Bazley's bounds for two charged anyons with statistics parameter 1/2 in a trap, with truncated Coulomb repulsion

Two anyons in a plane gain the phase exp(iπα), α = 1/2, on exchange, and their wavefunction vanishes at contact. They have H = ½(p₁² + p₂² + r₁² + r₂²) + V in oscillator units, with V = 2/(0.5 + r) at distance r. E is the second level with relative angular momentum α and an unexcited centre of mass.

Bounds are rounded outwards (lower ones down, upper ones up). Gaps and other percentages come from the printed numbers.

Write the state as f(r) times the free r^(1/2) exp(−r²/4). On f, H = 5/2 + K + V, and means ⟨…⟩ have the weight r² exp(−r²/2). Here Krᵏ = k rᵏ − k(k + 1) rᵏ⁻², so Kr² = −6 + 2r² and Kr⁴ = −20r² + 4r⁴. ⟨Krᵏ⟩ = 0 and ⟨r⟩ = μ = 2√(2/π) ≈ 1.595769 give ⟨r²⟩ = 3, ⟨r³⟩ = 4μ, ⟨r⁴⟩ = 15, ⟨r⁵⟩ = 24μ, ⟨r⁶⟩ = 105, ⟨r⁷⟩ = 192μ, ⟨r⁸⟩ = 945 and ⟨r⁹⟩ = 1920μ.

K has eigenfunctions f₀ = 1, f₁ = 1 − (1/3)r² and f₂ = 1 − (2/3)r² + (1/15)r⁴, at 0, 2 and 4, and ⟨f₁²⟩ = ⟨1 − (2/3)r² + (1/9)r⁴⟩ = 1 − 2 + 5/3 = 2/3 and ⟨f₂²⟩ = ⟨1 − (4/3)r² + (26/45)r⁴ − (4/45)r⁶ + (1/225)r⁸⟩ = 1 − 4 + 26/3 − 28/3 + 21/5 = 8/15. If P projects on the first n, Schwarz's inequality gives Bazley's V ≥ P(PV⁻¹P)⁻¹P. K plus this smaller operator is an n × n matrix with all other levels untouched, so its levels are lower bounds. V⁻¹ = (0.5 + r)/2 needs
⟨f₀|0.5 + r|f₀⟩ = ⟨1/2 + r⟩ = 1/2 + μ
⟨f₀|0.5 + r|f₁⟩ = ⟨1/2 + r − (1/6)r² − (1/3)r³⟩ = 1/2 + μ − 1/2 − (4/3)μ = −(1/3)μ
⟨f₁|0.5 + r|f₁⟩ = ⟨1/2 + r − (1/3)r² − (2/3)r³ + (1/18)r⁴ + (1/9)r⁵⟩ = 1/3 + μ
⟨f₀|0.5 + r|f₂⟩ = ⟨1/2 + r − (1/3)r² − (2/3)r³ + (1/30)r⁴ + (1/15)r⁵⟩ = −(1/15)μ
⟨f₁|0.5 + r|f₂⟩ = ⟨1/2 + r − (1/2)r² − r³ + (13/90)r⁴ + (13/45)r⁵ − (1/90)r⁶ − (1/45)r⁷⟩ = −(1/3)μ
⟨f₂|0.5 + r|f₂⟩ = ⟨1/2 + r − (2/3)r² − (4/3)r³ + (13/45)r⁴ + (26/45)r⁵ − (2/45)r⁶ − (4/45)r⁷ + (1/450)r⁸ + (1/225)r⁹⟩ = 4/15 + μ.
Normalized, V⁻¹ ≈ [[1.048, −0.3257, −0.07284], [−0.3257, 1.447, −0.4460], [−0.07284, −0.4460, 1.746]], which is inverted before rounding.
For n = 2, inverting and adding K gives [[1.026, 0.231], [0.231, 2.743]], with second eigenvalue 1.8845 + √(0.8585² + 0.231²) ≈ 2.774 < 4, so E − 5/2 ≥ 2.773.
For n = 3, inverting and adding K gives [[1.046, 0.270, 0.113], [0.270, 2.820, 0.221], [0.113, 0.221, 4.634]], with second eigenvalue 2.830 < 6, so E − 5/2 ≥ 2.829.

Rayleigh–Ritz in the same functions gives upper bounds. Here are the bounds on E − 5/2, with gaps relative to V's shift of this level, about 0.859.
n | lower | upper | gap
2 | 2.773 | 2.923 | 17%
3 | 2.829 | 2.867 | 4.4%
4 | 2.843 | 2.862 | 2.2%
8 | 2.8552 | 2.8593 | 0.48%
16 | 2.85805 | 2.85896 | 0.11%
32 | 2.85872 | 2.85892 | 0.023%
The last step divides the gap by 0.11/0.023 ≈ 4.8, and 97% of the rest is the lower bound's, measured from the middle of the final enclosure. Inner projections and Rayleigh–Ritz on 16 powers of r, odd ones included (0.11 s), give 2.858914734 ≤ E − 5/2 ≤ 2.858914746. Altogether 5.358914734 ≤ E ≤ 5.358914746.